Building the Kantorovich potential of four electrons on 8 sites of a square lattice

A finite lattice model has four electrons, at most one per site. The sites are A (1,0), B (2,0), C (0,1), D (2,1), E (3,1), F (1,2), G (2,2), H (3,2):

    A B
  C   D E
    F G H

The Coulomb pair energy 100/r is rounded to w = 100, 71, 50, 45, 35, 33, 32 at squared distances r² = 1, 2, 4, 5, 8, 9, 10. The mean occupations are ρ = A 0.3, B 0.6, C 0.1, D 0.5, E 0.9, F 0.2, G 0.5, H 0.9. A plan is a mixture of configurations (lists of occupied sites) with these means, and V is the least mean repulsion of any plan. No quantum state with these occupations has less.

The pair energies are
    B  C   D   E  F   G   H
A 100 71  71  45 50  45  35
B     45 100  71 45  50  45
C         50  33 71  45  32
D            100 71 100  71
E                45  71 100
F                   100  50
G                       100

Given any potential u on the sites, call a configuration's repulsion minus its sum of u its net energy. If c is the lowest of the 70 net energies, averaging gives V ≥ c + Σ u_i ρ_i. Start from the Hartree potential Σ_{j≠i} w_ij ρ_j, rounded: u = A 207, B 223, C 169, D 304, E 244, F 220, G 272, H 226. The lowest is ADFH, with c = 348 − 207 − 304 − 220 − 226 = −609, so V ≥ −609 + 967.8 = 358.8.

If every lowest configuration has at most k electrons in a set S, but ρ(S) > k, raising u on S by δ gains δ(ρ(S) − k), until a fuller configuration ties. Each step scans many sets for an S with a large gain. It lists the configurations that are lowest, then one that ties with them soonest and its present net energy.
1. S = EH has ρ = 1.8 but gets 1 from ADFH. AEFH has 2 there, at 325 − 207 − 244 − 220 − 226 = −572, so δ = 37. Now u = (207, 223, 169, 304, 281, 220, 272, 263), c = −646, V ≥ 388.4.
2. S = BDEGH has ρ = 3.4 but gets 2 from ADFH, AEFH. ADEH has 3 there, at 422 − 207 − 304 − 281 − 263 = −633, so δ = 13. Now u = (207, 236, 169, 317, 294, 220, 285, 276), c = −672, V ≥ 406.6.
3. S = BDEGH has ρ = 3.4 but gets at most 3 from ADEH, ADFH, AEFH. BEGH has 4 there, at 437 − 236 − 294 − 285 − 276 = −654, so δ = 18. Now u = (207, 254, 169, 335, 312, 220, 303, 294), c = −726, V ≥ 413.8.
4. S = BCDF has ρ = 1.4 but gets 1 from ADEH, BEGH. BEFH has 2 there, at 356 − 254 − 312 − 220 − 294 = −724, so δ = 2. Now u = (207, 256, 171, 337, 312, 222, 303, 294), c = −728, V ≥ 414.6.
5. S = ABCDFG has ρ = 2.2 but gets 2 from ADEH, BEFH, BEGH, CDEH, DEFH. ADEG has 3 there, at 432 − 207 − 337 − 312 − 303 = −727, so δ = 1. Now u = (208, 257, 172, 338, 312, 223, 304, 294), c = −730, V ≥ 414.8.

The lowest configurations can now be mixed into ρ, and such a plan attains the bound:
probability | configuration | repulsion | sum of u
0.4 | BEGH | 71 + 50 + 45 + 71 + 100 + 100 = 437 | 1167
0.2 | ADEH | 71 + 45 + 35 + 100 + 71 + 100 = 422 | 1152
0.1 | ADEG | 71 + 45 + 45 + 100 + 100 + 71 = 432 | 1162
0.1 | BDFH | 100 + 45 + 45 + 71 + 71 + 50 = 382 | 1112
0.1 | BEFH | 71 + 45 + 45 + 45 + 100 + 50 = 356 | 1086
0.1 | CDEH | 50 + 33 + 32 + 100 + 71 + 100 = 386 | 1116
Hence V = 0.4·437 + 0.2·422 + 0.1·432 + 0.1·382 + 0.1·356 + 0.1·386 = 414.8, which is 69.19 below the mean field, Σ_{i<j} w_ij ρ_i ρ_j = 483.99. Relative to that 69.19, the gap was 81% initially, 38% after step 1, 1.4% after step 3 and 0.29% after step 4.

Since c doesn't depend on ρ, the same u is a tangent bound for every other density:
charge moved | tangent bound | exact | an optimal plan
0.1 from A to C | 414.8 − 0.1·36 = 411.2 | 411.2 | 0.4 BEGH + 0.2 CDEH + 0.1 ADEG + 0.1 ADEH + 0.1 BDFH + 0.1 BEFH
0.2 from H to B | 414.8 − 0.2·37 = 407.4 | 413.2 | 0.2 ADEH + 0.2 BEGH + 0.1 ABEG + 0.1 BCEG + 0.1 BDEG + 0.1 BDEH + 0.1 BDFH + 0.1 BEFH
0.4 from G to C | 414.8 − 0.4·132 = 362 | 367.4 | 0.3 ADEH + 0.2 BCEH + 0.2 BEFH + 0.1 BCDH + 0.1 BCEG + 0.1 CDEH
0.5 from G to A | 414.8 − 0.5·96 = 366.8 | 393.1 | 0.4 ABEH + 0.3 ADEH + 0.1 ADEF + 0.1 BCDH + 0.1 BEFH